Smearing bounds for a quantum plasma of two species

Point charges Z fill space on a rigid background of charge density −3/(4πr_s³), with Coulomb forces, in Hartree units. We bound the ground-state energy per particle, ε, at r_s = 0.06, 0.3, 2 and 15.

Species | Fixed share | Z | Mass | Statistics
A | 0.8 | 2 | 1 | Bose
B | 0.2 | 3 | 4 | Fermi, one flavour

Bounds are rounded outwards (lower ones down, upper ones up) unless marked ≈, and each species' trial energy is rounded up. Gaps come from the printed numbers.

Following Lieb and Narnhofer, smear each charge over a radius R, with a share Q(y) of it within yR. By Newton's theorem that lowers the repulsion, and with the self-energies Z²α/R added the electrostatic energy is positive. Here α = (1 + ∫₀¹Q²/y² dy)/2. The background costs ZβR²/(2r_s³) more, with β = ∫₀¹y² dQ. The best R = r_s∛(Zα/β) bounds the potential energy by −cZ^(5/3)/r_s, where c = (3/2)∛(α²β).

(a) The density ∝ y³(1 + 2y²)(1 − y³) has Q = (66/49)y⁶ + (99/49)y⁸ − (44/49)y⁹ − (72/49)y¹¹, so Q²/y² = (4356/2401)y¹⁰ + (13068/2401)y¹² − (5808/2401)y¹³ + (9801/2401)y¹⁴ − (18216/2401)y¹⁵ + (1936/2401)y¹⁶ − (14256/2401)y¹⁷ + (6336/2401)y¹⁸ + (5184/2401)y²⁰. Then 2α = 1 + 396/2401 + 13068/31213 − 2904/16807 + 3267/12005 − 2277/4802 + 1936/40817 − 792/2401 + 6336/45619 + 1728/16807 = 117760401/100817990, and β = 99/98 + 396/245 − 36/49 − 792/637 = 4131/6370. So ∛(α/β) = 0.9657 and c ≤ 0.9072.

(b) The density ∝ y²(1 + 2y)(1 − y³) has Q = (72/67)y⁵ + (120/67)y⁶ − (45/67)y⁸ − (80/67)y⁹, so Q²/y² = (5184/4489)y⁸ + (17280/4489)y⁹ + (14400/4489)y¹⁰ − (6480/4489)y¹¹ − (22320/4489)y¹² − (19200/4489)y¹³ + (2025/4489)y¹⁴ + (7200/4489)y¹⁵ + (6400/4489)y¹⁶. Then 2α = 1 + 576/4489 + 1728/4489 + 14400/49379 − 540/4489 − 22320/58357 − 9600/31423 + 135/4489 + 450/4489 + 6400/76313 = 92490966/76389313, and β = 360/469 + 90/67 − 36/67 − 720/737 = 3078/5159. So ∛(α/β) = 1.005 and c ≤ 0.9037.

(c) The density ∝ y(1 + y²)(1 − y⁵) has Q = (99/85)y⁴ + (66/85)y⁶ − (44/85)y⁹ − (36/85)y¹¹, so Q²/y² = (9801/7225)y⁶ + (13068/7225)y⁸ + (4356/7225)y¹⁰ − (8712/7225)y¹¹ − (12936/7225)y¹³ − (4752/7225)y¹⁵ + (1936/7225)y¹⁶ + (3168/7225)y¹⁸ + (1296/7225)y²⁰. Then 2α = 1 + 9801/50575 + 1452/7225 + 396/7225 − 726/7225 − 924/7225 − 297/7225 + 1936/122825 + 3168/137275 + 432/50575 = 802065/653429, and β = 66/85 + 99/170 − 36/85 − 396/1105 = 15/26. So ∛(α/β) = 1.021 and c ≤ 0.9019.

The uniform ball has α = β = 3/5 and c = 9/10, the best of these. Here ⟨Z^(5/3)⟩ = 0.8 × 3.17480 + 0.2 × 6.24025 = 3.78789, which one radius for all would raise to ∛(⟨Z²⟩²⟨Z⟩) = ∛(5² × 2.2) = 3.80295. Ideal Fermi seas bound the kinetic energy by (0.2 × 0.0886559)/r_s² ≈ 0.0177312/r_s². From above, fermions take the best of a Fermi sea and a polarized determinant of Gaussians on a bcc lattice while bosons take a Bogoliubov state or a bcc crystal of Gaussians. The species are either mixed but independent, or apart in neutral domains, and the table has each one's energy per particle.

r_s | 0.06 | 0.3 | 2 | 15
ε ≥, uniform balls of one radius | −52.12 | −11.22 | −1.707 | −0.2281
ε ≥, (a) | −52.35 | −11.26 | −1.714 | −0.2291
ε ≥, (b) | −52.13 | −11.22 | −1.708 | −0.2282
ε ≥, (c) | −52.02 | −11.20 | −1.704 | −0.2277
ε ≥, uniform balls with R ∝ ∛Z | −51.90 | −11.17 | −1.701 | −0.2272
A mixed | −12.05 (Bogoliubov) | −2.94 (Bogoliubov) | −0.644 (crystal) | −0.1393 (crystal)
B mixed | −14.30 (sea) | −7.96 (crystal) | −1.572 (crystal) | −0.2299 (crystal)
ε ≤, mixed | −12.50 | −3.94 | −0.829 | −0.1574
A apart | −13.16 (Bogoliubov) | −3.24 (Bogoliubov) | −0.680 (crystal) | −0.1529 (crystal)
B apart | −1.47 (sea) | −10.77 (crystal) | −2.335 (crystal) | −0.3503 (crystal)
ε ≤, apart | −10.82 | −4.74 | −1.011 | −0.1923
best gap/(0.9⟨Z^(5/3)⟩/r_s) | 69% | 57% | 40% | 15%